A sum of squares for a Heisenberg magnet on an open ladder of three rungs

Site i has spin sᵢ and spin vector Sᵢ (ħ = 1). Enclose the lowest eigenvalue E₀ of
  (a) H = S₁·S₂ + 2S₁·S₃ + 2S₂·S₄ + 2S₃·S₄ + 2S₃·S₅ + 2S₄·S₆ + S₅·S₆, with all spins 1/2
  (b) H = 5S₁·S₂ + 5S₁·S₃ + 5S₂·S₄ + S₃·S₄ + 3S₃·S₅ + 3S₄·S₆ + 5S₅·S₆, with all spins 1/2

Bounds are rounded outwards (lower ones down, upper ones up). Percentages come from the rounded numbers as printed.

(a) The aim is to write the energy as a constant plus squares A†A, whose means cannot be negative. Write [i j] for 4Sᵢ·Sⱼ. For spins ½, [i j]² = 3 − 2[i j] and [i j][j k] + [j k][i j] = 2[i k]. H is unchanged by the site permutations (1 5)(2 6) and (1 2)(3 4)(5 6). Average the ground state over the group that these generate, and write ≃ between operators that then have equal means. Let K = 4H ≃ 2[1 2] + 8[1 3] + 2[3 4], and take
  A₁ = [1 2] − 3[2 6] + 3[3 6] − [4 6]
    A₁² = 60 − 2[1 2] − 6[1 6] + 6[1 2][3 6] − 2[1 2][4 6] − 18[2 6] − 18[2 3] + 6[2 4] − 18[3 6] − 6[3 4] − 2[4 6] ≃ 60 − 2[1 2] − 6[1 6] + 6[1 2][3 6] − 2[1 2][3 5] − 18[1 5] − 36[1 4] + 4[1 3] − 6[3 4]
  A₂ = 14 + 3[2 4] + 2[3 4] + [4 5] + 4[4 6] + [5 6]
    A₂² = 289 + 66[2 4] + 48[3 4] + 34[4 5] + 82[4 6] + 34[5 6] + 12[2 3] + 6[2 5] + 24[2 6] + 6[2 4][5 6] + 4[3 5] + 16[3 6] + 4[3 4][5 6] ≃ 289 + 152[1 3] + 48[3 4] + 62[1 4] + 34[1 2] + 6[1 6] + 24[1 5] + 6[1 2][3 5] + 4[1 2][3 4]
  A₃ = [1 2] − [3 4] − 2[4 5] − [4 6]
    A₃² = 21 − 2[1 2] − 2[1 2][3 4] − 4[1 2][4 5] − 2[1 2][4 6] − 2[3 4] + 4[3 5] + 2[3 6] − 8[4 5] + 4[5 6] − 2[4 6] ≃ 21 + 2[1 2] − 2[1 2][3 4] − 4[1 2][3 6] − 2[1 2][3 5] − 2[3 4] + 2[1 3] − 6[1 4]
Let W = A₁² + A₂² + 2A₃², and compare it with the energy term by term:
operator | coefficient in W | in 20K
[1 2] | −2 + 34 + 2·2 = 36 | 40
[1 3] | 4 + 152 + 2·2 = 160 | 160
[3 4] | −6 + 48 + 2·(−2) = 38 | 40
[1 6] | −6 + 6 = 0 | 0
[1 2][3 6] | 6 + 2·(−4) = −2 | 0
[1 2][3 5] | −2 + 6 + 2·(−2) = 0 | 0
[1 5] | −18 + 24 = 6 | 0
[1 4] | −36 + 62 + 2·(−6) = 14 | 0
[1 2][3 4] | 4 + 2·(−2) = 0 | 0
1 | 60 + 289 + 2·21 = 391 | 0
So 20K ≃ W − 391 + 4[1 2] + 2[3 4] + 2[1 2][3 6] − 6[1 5] − 14[1 4]. As ⟨W⟩ ≥ 0 and each bracket is −3 or 1, 4E₀ ≥ (−391 − 12 − 6 − 6 − 6 − 14)/20 = −87/4 = −21.75.

For an upper bound, take 2a + 2b − c, where a = (1,2)(3,5)(4,6), b = (1,3)(2,4)(5,6), c = (1,6)(2,5)(3,4) are products of singlets (↑↓ − ↓↑)/√2. Between two of them, Sᵢ·Sⱼ is −3/4 or 3/4 times the overlap if their bonds link i to j in an odd or even number of steps, and otherwise 0. So
  ⟨a|H|a⟩ = (3/4)(−1 − 2 − 2) = −15/4
  ⟨a|b⟩ = 1/4, ⟨a|H|b⟩ = (3/16)(−1 − 2 − 2 − 2 − 2 − 2 − 1) = −9/4
  ⟨a|c⟩ = −1/4, ⟨a|H|c⟩ = (−3/16)(−1 − 2 − 2 − 2 − 2 − 2 − 1) = 9/4
  ⟨b|H|b⟩ = (3/4)(−2 − 2 − 1) = −15/4
  ⟨b|c⟩ = −1/4, ⟨b|H|c⟩ = (−3/16)(−1 − 2 − 2 − 2 − 2 − 2 − 1) = 9/4
  ⟨c|H|c⟩ = (3/4)(−2) = −3/2
and ⟨H⟩ = [4·(−15/4) + 8·(−9/4) − 4·(9/4) + 4·(−15/4) − 4·(9/4) − 3/2]/[4 + 8·(1/4) − 4·(−1/4) + 4 − 4·(−1/4) + 1] = −135/26 ≤ −5.1923.

Hence −5.4375 ≤ E₀ ≤ −5.1923, a gap of 4.7% of the trial energy's depth below the spectrum's mean (at 0). Numerically (uncertified) E₀ ≈ −5.2015, so the lower bound has 96% of the slack.

(b) H is unchanged by the site permutation (1 2)(3 4)(5 6). Average the ground state over the group that this generates, and write ≃ between operators that then have equal means. Let K = 4H ≃ 5[1 2] + 10[1 3] + [3 4] + 6[3 5] + 5[5 6], and take
  A₁ = 9 − 2[1 5] − [2 5] + [4 5] + 2[4 6] + 3[5 6]
    A₁² = 138 − 44[1 5] − 20[2 5] + 28[4 5] + 34[4 6] + 40[5 6] + 4[1 2] − 4[1 4] − 8[1 5][4 6] − 12[1 6] − 2[2 4] − 4[2 5][4 6] − 6[2 6] ≃ 138 − 50[1 5] − 32[1 6] + 28[3 6] + 34[3 5] + 40[5 6] + 4[1 2] − 4[1 4] − 8[1 5][4 6] − 2[1 3] − 4[1 6][3 5]
  A₂ = [1 2] + 3[2 3] − 2[2 6] − [3 5]
    A₂² = 45 − 2[1 2] + 6[1 3] − 4[1 6] − 2[1 2][3 5] − 18[2 3] − 12[3 6] − 6[2 5] − 8[2 6] + 4[2 6][3 5] − 2[3 5] ≃ 45 − 2[1 2] + 6[1 3] − 10[1 6] − 2[1 2][3 5] − 18[1 4] − 12[3 6] − 8[1 5] + 4[1 5][4 6] − 2[3 5]
  A₃ = 2[1 6] + 3[2 6] + 3[3 6] + 2[4 6]
    A₃² = 78 − 8[1 6] + 12[1 2] + 12[1 3] + 8[1 4] − 18[2 6] + 18[2 3] + 12[2 4] − 18[3 6] + 12[3 4] − 8[4 6] ≃ 78 − 8[1 6] + 12[1 2] + 24[1 3] + 26[1 4] − 18[1 5] − 18[3 6] + 12[3 4] − 8[3 5]
  A₄ = 14 + 2[1 2] + 4[2 4] + 2[2 5] + 3[2 6] + [4 6]
    A₄² = 298 + 48[1 2] + 86[2 4] + 48[2 5] + 74[2 6] + 50[4 6] + 16[1 4] + 8[1 5] + 12[1 6] + 4[1 2][4 6] + 16[4 5] + 12[5 6] + 4[2 5][4 6] ≃ 298 + 48[1 2] + 86[1 3] + 60[1 6] + 82[1 5] + 50[3 5] + 16[1 4] + 4[1 2][3 5] + 16[3 6] + 12[5 6] + 4[1 6][3 5]
Let W = A₁² + 2A₂² + A₃² + A₄²:
operator | in W | in 12K
[1 2] | 4 + 2·(−2) + 12 + 48 = 60 | 60
[1 3] | −2 + 2·6 + 24 + 86 = 120 | 120
[3 4] | 12 | 12
[3 5] | 34 + 2·(−2) − 8 + 50 = 72 | 72
[5 6] | 40 + 12 = 52 | 60
[1 5] | −50 + 2·(−8) − 18 + 82 = −2 | 0
[1 6] | −32 + 2·(−10) − 8 + 60 = 0 | 0
[3 6] | 28 + 2·(−12) − 18 + 16 = 2 | 0
[1 4] | −4 + 2·(−18) + 26 + 16 = 2 | 0
[1 5][4 6] | −8 + 2·4 = 0 | 0
[1 6][3 5] | −4 + 4 = 0 | 0
[1 2][3 5] | 2·(−2) + 4 = 0 | 0
1 | 138 + 2·45 + 78 + 298 = 604 | 0
So 12K ≃ W − 604 + 8[5 6] + 2[1 5] − 2[3 6] − 2[1 4]. Thus 4E₀ ≥ (−604 − 24 − 6 − 2 − 2)/12 = −319/6 ≥ −53.1667.

For an upper bound, take 2a + 4b − c, where a = (1,2)(3,5)(4,6), b = (1,3)(2,4)(5,6), c = (1,6)(2,5)(3,4). So
  ⟨a|H|a⟩ = (3/4)(−5 − 3 − 3) = −33/4
  ⟨a|b⟩ = 1/4, ⟨a|H|b⟩ = (3/16)(−5 − 5 − 5 − 1 − 3 − 3 − 5) = −81/16
  ⟨a|c⟩ = −1/4, ⟨a|H|c⟩ = (−3/16)(−5 − 5 − 5 − 1 − 3 − 3 − 5) = 81/16
  ⟨b|H|b⟩ = (3/4)(−5 − 5 − 5) = −45/4
  ⟨b|c⟩ = −1/4, ⟨b|H|c⟩ = (−3/16)(−5 − 5 − 5 − 1 − 3 − 3 − 5) = 81/16
  ⟨c|H|c⟩ = (3/4)(−1) = −3/4
and ⟨H⟩ = [4·(−33/4) + 16·(−81/16) − 4·(81/16) + 16·(−45/4) − 8·(81/16) − 3/4]/[4 + 16·(1/4) − 4·(−1/4) + 16 − 8·(−1/4) + 1] = −711/56 ≤ −12.6964.

Hence −13.2917 ≤ E₀ ≤ −12.6964, a gap of 4.7% of the trial energy's depth below the spectrum's mean (at 0). Numerically E₀ ≈ −12.8173, so the lower bound has 80% of the slack.